Blume–Capel model on the kagome lattice, with J₁, J₂, J₃′ and D

The infinite kagome lattice consists of the integer points (x, y) with x and y not both even, with metric R² = x² + xy + y². Each site has a spin S = 0 or ±1, and H = Σ J SᵢSⱼ + Σ D Sᵢ², counting each pair once, with couplings labelled by symmetry class.

class | R² | example | pairs per site
1 | 1 | (1,0) to (0,1) | 2
2 | 3 | (−1,0) to (0,1) | 2
3′ | 4 | (−1,0) to (1,0), no site at its midpoint | 1

Bound the ground-state energy per site, E₀, for (J₁, J₂, J₃′, D) = (8, −1, 5, 2), (−3, 1, 2, 3), (4, −1, 1, 3), (−8, 6, 5, 4), (4, 1, −1, 3), (10, 3, 1, −2) and (10, −2, 2, 1).

With spatial averages Q = ⟨S²⟩ and C = ⟨SᵢSⱼ⟩, the energy per site is E = 2J₁C₁ + 2J₂C₂ + J₃′C₃′ + DQ. An inequality that holds in every state of a small cluster can be averaged over all the cluster's symmetry images. That makes it a linear constraint on these moments in any configuration, periodic or not. Below, a, b, c, … are the values on a cluster's sites, in order, and brackets give the classes of their pairs. Each step adds a constraint that the last optimum violates, and minimizes E again. The steps were picked from a wider search, with the final certificate known.

For (8, −1, 5, 2), E = 2Q + 16C₁ − 2C₂ + 5C₃′. Term by term, E ≥ −23 at the moments (Q, C₁, C₂, C₃′) = (0, −1, 1, −1).
On the pair a (−1,0), b (0,1) [in class 2], the integer N = b−a has ⟨N⟩ = 0 and ⟨N²⟩ = 2Q − 2C₂, so N(N−1) ≥ 0 gives L₁ = Q − C₂ ≥ 0. It was −1 at the last optimum; now linear programming gives E ≥ −21 at (0, −1, 0, −1).
On (−1,0), (1,0) [in class 3′], a² + b² + 2ab ≥ 0 in all 3² states, so L₂ = Q + C₃′ ≥ 0. It was −1, but (1, −1, 1, −1) still reaches −21.
On the equilateral triangle a (1,0), b (0,1), c (1,1) [all pairs in class 1], ab + ac + bc ≥ −1 in all 3³ states, so L₃ = 1 + 3C₁ ≥ 0. It was −2; now E ≥ −31/3 at (1, −1/3, 1, −1).
On (−1,0), (1,0), (0,1) [bc in class 1; ac in 2; ab in 3′], ab − ac − bc ≥ −1 in all 3³ states, so L₄ = 1 − C₁ − C₂ + C₃′ ≥ 0. It was −2/3; now E ≥ −9 at (1, −1/3, 1/3, −1).
The certificate is E + 9 = 2L₂ + 6L₃ + 2L₄ + (1 + C₃′), in which no term is negative. From above, a search of periodic cells suggests S = −1 at (3,0), (0,1), (1,1), (1,2), (1,3), (2,3); otherwise S = +1, with periods (4,0), (0,4) (12-site 2×2 cell). Per cell SᵢSⱼ sums to −8 over 24, 8 over 24 and −12 over 12 pairs, which matches the optimum, so E₀ = −9.
Relative to the ordering energy (a uniformly random configuration’s energy minus this one’s), 4/3 + 9 = 31/3, the gap went 135%, 116%, 116%, 13%, 0, and dropping one constraint reopens it to 13% (L₂), 116% (L₃) or 13% (L₄). For general couplings the multipliers are D on L₂, (2J₁ − 2J₂)/3 on L₃, −2J₂ on L₄ and 2J₂ + J₃′ − D on (1 + C₃′). Varying J₃′ alone, the proof holds for J₃′ ≥ 4.

For (−3, 1, 2, 3), E = 3Q − 6C₁ + 2C₂ + 2C₃′. With L₁ to L₄, E ≥ −8 at (0, 1, −1, 0).
On (1,0), (0,1) [in class 1], (a−b)(a−b−1) ≥ 0 gives L₅ = Q − C₁ ≥ 0. It was −1; now E ≥ −7 at (1, 1, −1, −1).
On (1,0), (−1,1), (0,1) [ac, bc in 1; ab in 2], (2c−a−b)(2c−a−b−1) ≥ 0 gives L₆ = 3Q − 4C₁ + C₂ ≥ 0. It was −2; now E ≥ −4 at (1, 1/2, −1, −1).
On the sites of L₆, a² + b² + 2c² + 2ab − 3ac − 3bc ≥ 0 in all 3³ states, so L₇ = 2Q − 3C₁ + C₂ ≥ 0. It was −1/2; now E ≥ −3 at (1, 1/2, −1/2, −1).
On the sites of L₆, ab − ac − bc ≥ −1 in all 3³ states, so L₈ = 1 − 2C₁ + C₂ ≥ 0. It was −1/2; now E ≥ −15/7 at (5/7, 3/7, −1/7, −5/7).
On the sites of L₄, a² + b² + 2ab − ac − bc ≥ 0 in all 3³ states, so L₉ = 2Q − C₁ − C₂ + 2C₃′ ≥ 0. It was −2/7; now E ≥ −2 at (2/3, 1/3, −1/3, −2/3).
The certificate is E + 2 = L₂ + (1/2)L₇ + 2L₈ + (1/2)L₉. Take S = −1 where y ≡ 1 mod 4; S = +1 for 3; otherwise S = 0 (6-site cell). Per cell SᵢSⱼ sums to 4 over 12, −4 over 12 and −4 over 6 pairs, which matches the optimum, so E₀ = −2.
Relative to the ordering energy, 2 + 2 = 4, the gap went 150%, 125%, 50%, 25%, 3.6%, 0, and dropping one constraint reopens it to 13% (L₂), 2.8% (L₇), 25% (L₈) or 3.6% (L₉). For general couplings the multipliers are (4J₁ + 8J₂ + 2J₃′ + D)/3 on L₂, (D − J₃′)/2 on L₇, (2J₂ + 2J₃′ − 2J₁ − 2D)/3 on L₈ and (J₃′ − 4J₁ − 8J₂ − D)/6 on L₉. Varying J₃′ alone, the proof holds for 1/2 ≤ J₃′ ≤ 3. Above 3 the structure is beaten by S = −1 at (1,0), (0,1), (1,1), (2,1), (3,1), (1,2); otherwise S = +1, with periods (4,0), (0,4) (12-site 2×2 cell), with moments (1, 1/3, −1/3, −1).

For (4, −1, 1, 3), E = 3Q + 8C₁ − 2C₂ + C₃′. With L₁ to L₉, E ≥ −8/3 at (0, −1/3, 0, 0).
On the sites of L₃, a² + b² + c² + 2ab + 2ac + 2bc ≥ 0 in all 3³ states, so L₁₀ = Q + 2C₁ ≥ 0. It was −2/3; now E ≥ −5/2 at (2/3, −1/3, 2/3, −1/2).
On the sites of L₄, a² + c² + ab − 2ac − bc ≥ 0 in all 3³ states, so L₁₁ = 2Q − C₁ − 2C₂ + C₃′ ≥ 0. It was −1/6; now E ≥ −7/3 at (2/3, −1/3, 2/3, −1/3).
The certificate is E + 7/3 = (7/3)L₃ + L₁₀ + L₁₁. Take S = −1 where x − y ≡ 0 mod 3; S = +1 for 2; otherwise S = 0 (9-site √3×√3 cell). Per cell SᵢSⱼ sums to −6 over 18, 12 over 18 and −3 over 9 pairs, which matches the optimum, so E₀ = −7/3.
Relative to the ordering energy, 2 + 7/3 = 13/3, the gap went 7.7%, 3.8%, 0, and dropping one constraint reopens it to 27% (L₃), 7.7% (L₁₀) or 3.8% (L₁₁). The simpler choice of S = −1 where 2x + y ≡ 1 mod 4; S = +1 for 3; otherwise S = 0 (6-site cell) has moments (2/3, −1/3, 1/3, −2/3), so the certificate's nonzero term is L₁₁ = 1/3, and it lies 1/3 above the lower bound.

For (−8, 6, 5, 4), E = 4Q − 16C₁ + 12C₂ + 5C₃′. With L₁ to L₁₁, E ≥ −13 at (1, 0, −1, −1).
On (1,−1), (−1,0), (0,1) [all pairs in class 2], ab + ac + bc ≥ −1 in all 3³ states, so L₁₂ = 1 + 3C₂ ≥ 0. It was −2; now E ≥ −31/3 at (1, 1/3, −1/3, −1).
The certificate is E + 31/3 = 4L₂ + 8L₈ + (4/3)L₁₂ + (1 + C₃′). Take S = −1 at (1,0), (0,1), (1,1), (2,1), (3,1), (1,2); otherwise S = +1, with periods (4,0), (0,4) (12-site 2×2 cell). Per cell SᵢSⱼ sums to 8 over 24, −8 over 24 and −12 over 12 pairs, which matches the optimum, so E₀ = −31/3.
Relative to the ordering energy, 8/3 + 31/3 = 13, the gap went 21%, 0, and dropping one constraint reopens it to 19% (L₈) or 21% (L₁₂). Dropping just L₂ costs nothing. As C₁ = 1/3 − (1/2)L₈ + (1/6)L₁₂, any configuration within ε of E₀ has 1/3 − (1/16)ε ≤ C₁ ≤ 1/3 + (1/8)ε.

For (4, 1, −1, 3), E = 3Q + 8C₁ + 2C₂ − C₃′. With L₁ to L₁₂, E ≥ −7/3 at (2/3, −1/3, −1/3, 1).
On the sites of L₂, (a−b)(a−b−1) ≥ 0 gives L₁₃ = Q − C₃′ ≥ 0. It was −1/3; now E ≥ −2 at (2/3, −1/3, −1/3, 2/3).
The certificate is E + 2 = (4/3)L₃ + 2L₁₀ + (2/3)L₁₂ + L₁₃. Take S = −1 at (1,0); S = +1 at (0,1); otherwise S = 0, with periods (2,0), (0,2) (3-site cell). Per cell SᵢSⱼ sums to −2 over 6, −2 over 6 and 2 over 3 pairs, which matches the optimum, so E₀ = −2.
Relative to the ordering energy, 2 + 2 = 4, the gap went 8.3%, 0, and dropping one constraint reopens it to 17% (L₃), 33% (L₁₀), 33% (L₁₂) or 8.3% (L₁₃). For general couplings the multipliers are (2J₁ − 2J₃′ − 2D)/3 on L₃, J₃′ + D on L₁₀, 2J₂/3 on L₁₂ and −J₃′ on L₁₃. Varying D alone, the proof holds for 1 ≤ D ≤ 5. Below 1 the structure is beaten by S = −1 where y ≡ 0 mod 2; otherwise S = +1 (3-site cell), with moments (1, −1/3, −1/3, 1).

For (10, 3, 1, −2), E = −2Q + 20C₁ + 6C₂ + C₃′. With L₁ to L₁₃, E ≥ −35/3 at (1, −1/3, −1/3, −1).
On the sites of L₄, ab + ac + bc ≥ −1 in all 3³ states, so L₁₄ = 1 + C₁ + C₂ + C₃′ ≥ 0. It was −2/3; now E ≥ −11 at (1, −1/3, −1/3, −1/3).
On a (0,−1), b (−1,0), c (1,0), d (−1,1), e (0,1), add these lines, whose means follow the arrows:
  2d² + a² + b² + c² + e² → 6Q
  3(bd + de) + 2(ab + ce) → 10C₁
  3(ad + cd) + 2(ac + be) → 10C₂
  2(ae + bc) → 4C₃′
Over 3⁵ states the least sum is 0, so L₁₅ = 3Q + 5C₁ + 5C₂ + 2C₃′ ≥ 0. It was −1; now E ≥ −21/2 at (1, −1/3, −1/3, 1/6).
On the regular hexagon a (0,−1), b (1,−1), c (−1,0), d (1,0), e (−1,1), f (0,1), add:
  a² + b² + c² + d² + e² + f² → 6Q
  2(ab + ac + bd + ce + df + ef) → 12C₁
  2(ad + ae + bc + bf + cf + de) → 12C₂
  2(af + be + cd) → 6C₃′
Over 3⁶ states the least sum is 0, so L₁₆ = Q + 2C₁ + 2C₂ + C₃′ ≥ 0. It was −1/6; now E ≥ −31/3 at (1, −1/3, −1/3, 1/3).
The certificate is E + 31/3 = 6L₃ + (4/3)L₁₂ + L₁₆ + 3(1 − Q). Take S = −1 at (0,1), (1,1), (1,3); otherwise S = +1, with periods (2,0), (−2,4) (6-site cell). Per cell SᵢSⱼ sums to −4 over 12, −4 over 12 and 2 over 6 pairs, which matches the optimum, so E₀ = −31/3.
Relative to the ordering energy, −4/3 + 31/3 = 9, the gap went 15%, 7.4%, 1.9%, 0, and dropping one constraint reopens it to 33% (L₃), 15% (L₁₂) or 1.9% (L₁₆). The simpler choice of S = −1 where y ≡ 0 mod 2; otherwise S = +1 (3-site cell) has moments (1, −1/3, −1/3, 1), so the certificate's nonzero term is L₁₆ = 2/3, and it lies 2/3 above the lower bound.

For (10, −2, 2, 1), E = Q + 20C₁ − 4C₂ + 2C₃′. With L₁ to L₁₆, E ≥ −31/3 at (1, −1/3, 1, −1/3).
The certificate is E + 31/3 = L₁ + (22/3)L₃ + 2L₄ + (1 − C₂). Take S = −1 where x − y ≡ 0 mod 3; otherwise S = +1 (9-site √3×√3 cell). Per cell SᵢSⱼ sums to −6 over 18, 18 over 18 and −3 over 9 pairs, which matches the optimum, so E₀ = −31/3.
Relative to the ordering energy, 2/3 + 31/3 = 11, dropping one constraint reopens the gap to 33% (L₃). Dropping just L₁ or L₄ costs nothing. As Q = 1 + L₁ − (1 − C₂), and Q ≤ 1 always, any configuration within ε of E₀ has 1 − ε ≤ Q ≤ 1.

The searches whose results were kept took 0.3 s.